Closed-walk bounds for the Γ-matrix Kitaev model on the doubled CdSO₄ net, K = (1, 1, 1)

Spins 3/2, each with five anticommuting Hermitian matrices Γ that square to 1, sit on the infinite doubled CdSO₄ net (two copies, or layers, joined site by site). Its 3D cell has four sites (A1 to A4), and A1(1,0,0) is A1 shifted by (1,0,0) cells. Each cell's ten bonds form three symmetry classes:
class 1, K₁ = 1: A1–A1(1,0,0), A2–A2(0,1,0), A3–A3(0,1,0), A4–A4(1,0,0) (in a layer, making chains)
class 2, K₂ = 1: A1–A2, A1–A2(0,0,1), A3–A4, A3–A4(0,0,−1) (in a layer, making chains)
class 3, K₃ = 1: A1–A4, A2–A3 (rungs, making dimers)
A site uses a different Γ for each of its bonds in H = Σ K ΓᵢΓⱼ. Bound the ground-state energy per site, e, without assuming a flux sector.

Bounds are rounded outwards (lower ones down, upper ones up). Gaps come from the printed bounds.

Kitaev's mapping turns H into free Majorana fermions with conserved bond signs uᵢⱼ = −uⱼᵢ = ±1. For the best signs, e = −⟨|ε|⟩/2, averaged over the eigenvalues ε of Mᵢⱼ = iKuᵢⱼ. Row sums show |ε| ≤ 5. The moments μₙ = ⟨εⁿ⟩ count closed walks, and odd loops cancel against their reverses. Let w₁, w₂, w₃, w₄, w₅, w₆ be the mean product of iu around these loops, from −1 (π flux) to 1:
w₁: A1–A4–A4(1,0,0)–A1(1,0,0), two squares a cell
w₂: A1–A2–A3–A4, two squares a cell
w₃: A1–A2–A3–A4–A4(1,0,0)–A1(1,0,0), eight hexagons a cell
w₄: A1–A2–A2(0,1,0)–A1(0,1,0)–A2(0,1,1)–A2(0,0,1), four hexagons a cell
w₅: A1–A4–A4(1,0,0)–A4(2,0,0)–A1(2,0,0)–A1(1,0,0), two hexagons a cell
w₆: A1–A2–A3–A4–A3(0,0,1)–A2(0,0,1), two hexagons a cell
With ΣK² = 5 at A1,
  μ₂ = 5
  μ₄ = 45 + 4w₁ + 4w₂
  μ₆ = 485 + 96w₁ + 96w₂ + 24w₃ + 12w₄ + 6w₅ + 6w₆
  μ₈ = 5733 + 1792w₁ + 1792w₂ + 800w₃ + 384w₄ + 200w₅ + 200w₆ + 448v
where −1 ≤ v ≤ 1 averages the 112 further loops a cell that 8 steps can trace.

Cauchy–Schwarz gives e ≥ −√μ₂/2 ≥ −1.1181. An even polynomial that touches t = |ε| from above at 2 and 3 uses more:
  1116 + 583t² − 32t⁴ + t⁶ − 1500t = (t − 2)²(t − 3)²(31 + 10t + t²) ≥ 0.
Averaging gives 1500⟨|ε|⟩ ≤ 3076 − 32w₁ − 32w₂ + 24w₃ + 12w₄ + 6w₅ + 6w₆, which is at most 3188, at w₁ = −1, w₂ = −1, w₃ = 1, w₄ = 1, w₅ = 1 and w₆ = 1. So e ≥ −797/750 > −1.0627.

For a trial sector, take u = 1 along each bond as listed, but −1 on A2–A2(0,1,0), A1–A2, A3–A4, A3(0,1,0)–A3(0,2,0), A1(0,1,0)–A2(0,1,0), A3(0,1,0)–A4(0,1,−1) and A1(0,1,0)–A4(0,1,0), repeated by (1,1,0), (1,−1,0) and (0,0,1). Then w₁ = −1, w₂ = −1, w₃ = 1, w₄ = 1, w₅ = 1 and w₆ = 1, and this sector has μ₄ = 37 and μ₆ = 341. Hölder's inequality gives e ≤ −√(μ₂³/μ₄)/2 ≤ −0.9190, and polynomials under |ε| of degree 8 and 32 give −1.0246 and −1.0537. An uncertified band sum is −1.0538.

Any even polynomial above |ε| on [0, 5] bounds e from below once every loop is given its worst flux. A linear program picks one of each degree, and Sturm's theorem checks it. The last two columns describe the uncertified optimum, and like the gap they use the loop relations.
degree | loop types | e ≥ | with loop relations | relative gap to −1.0537 | touches at t | w₁, w₂, w₃, w₄
2 | 0 | −1.1181 | −1.1181 | 6.1% | 2.2 | –
4 | 2 | −1.0911 | −1.0911 | 3.5% | 2.1, 5.0 | −1, −1
6 | 6 | −1.0597 | −1.0597 | 0.57% | 1.7, 3.2 | −1, −1, 1, 1
8 | 22 | −1.0597 | −1.0580 | 0.41% | 1.6, 3.1, 5.0 | −1, −1, 1, 1
10 | 100 | −1.0597 | −1.0550 | 0.12% | 1.5, 2.6, 3.5 | −1, −1, 1, 1
The 1962 loop relations at degree 10 are among the linear inequalities that follow when two loops' signs fix that of a third.

The best lower bound is the table's entry for degree 10 with loop relations, from a separate polynomial that isn't printed. So −1.0550 ≤ e ≤ −1.0537. At degree 10 with the loop relations, w₁ ≥ −0.94 would force e ≥ −1.0534, so over 97% of those squares have π flux; and w₂ ≥ −0.94 would force e ≥ −1.0534, so over 97% of those squares have π flux; and w₃ ≤ 0.94 would force e ≥ −1.0534, so over 97% of those hexagons have zero flux. Only w₁, w₂ and w₃ were tested in this way.